Proving the ground-state spin of a seven-site cluster with 10 bonds as a hopping varies

The seven sites have one orbital each, and the 10 bonds are 1–2–3–4–5, 1–3, 1–4, 1–5, 1–6, 3–6 and 3–7. The Hamiltonian is H = −t Σ hᵢⱼ + U Σ nᵢ↑nᵢ↓, where hᵢⱼ = Σσ (c†ᵢσ cⱼσ + h.c.) hops along a bond. Here t = 1 and U = 4, so energies are in units of t.

Let H(λ) be this Hamiltonian with the hopping on 1–4 multiplied by λ. E(S) is the finite model's lowest energy with four electrons and total spin S. Which spin is lowest at each point of 0.2 ≤ λ ≤ 0.6?

Lower bounds are rounded down, intervals where the spin is proved are rounded inwards, and those that contain a crossing outwards. Percentages come from the printed intervals.

Values on a grid prove nothing in between, but each E is a minimum of functions linear in λ, and so is concave. It therefore lies above the chord through any two lower bounds, between their points, and below the straight line ⟨H(λ)⟩ of any one trial state, whose slope is that state's hopping energy on the scaled bonds per unit λ. The lower bounds below come from verified Cholesky factorizations (the numbers of multiplets are 196 for S = 0 and 210 for S = 1; 0.1 s in all), and the lines from the lowest state at each point, rounded upwards.

λ | E(0) ≥ | line above E(0) | E(1) ≥ | line above E(1) | other spins ≥
0.2 | −6.3037 | −6.181 − 0.6128λ | −6.3196 | −6.2458 − 0.3685λ | −4.3470
0.265 | −6.3450 | −6.1705 − 0.658λ | −6.3450 | −6.2357 − 0.4119λ | −4.3504
0.3 | −6.3685 | −6.1641 − 0.6809λ | −6.3598 | −6.2293 − 0.4346λ | −4.3532
0.6 | −6.5984 | −6.0926 − 0.8428λ | −6.5173 | −6.1516 − 0.6093λ | −4.4014

The lines above E(0) from λ = 0.3 and 0.6 meet at λ ≈ 0.44163, at a height of −6.4648. The nearest rival chord, under E(1), is at −6.4342 there and clears both ends too, so S = 0 on that whole interval. Between λ = 0.2 and 0.265, the chord under E(0) minus the line −6.2458 − 0.3685λ above E(1) goes from 0.0158 to −0.0015475, which gives S = 1 from 0.2 up to 0.259. The points were chosen one at a time, each near the middle of a long stretch that was still open. Using every interval's chords and the lines from its two ends, they decide this much:

point added | proved | share of the range left open
0.2 and 0.6 | S = 1 on (0.2, 0.242); S = 0 on (0.336, 0.6) | 24%
0.3 | S = 1 on (0.2, 0.258); S = 0 on (0.27, 0.6) | 3.0%
0.265 | S = 1 on (0.2, 0.2643); S = 0 on (0.2656, 0.6) | 0.33%

The triplet and the singlet cross somewhere in 0.2643 ≤ λ ≤ 0.2656. At λ = 0.265 their lines' slopes are −0.4119 and −0.658, so raising λ favours the singlet.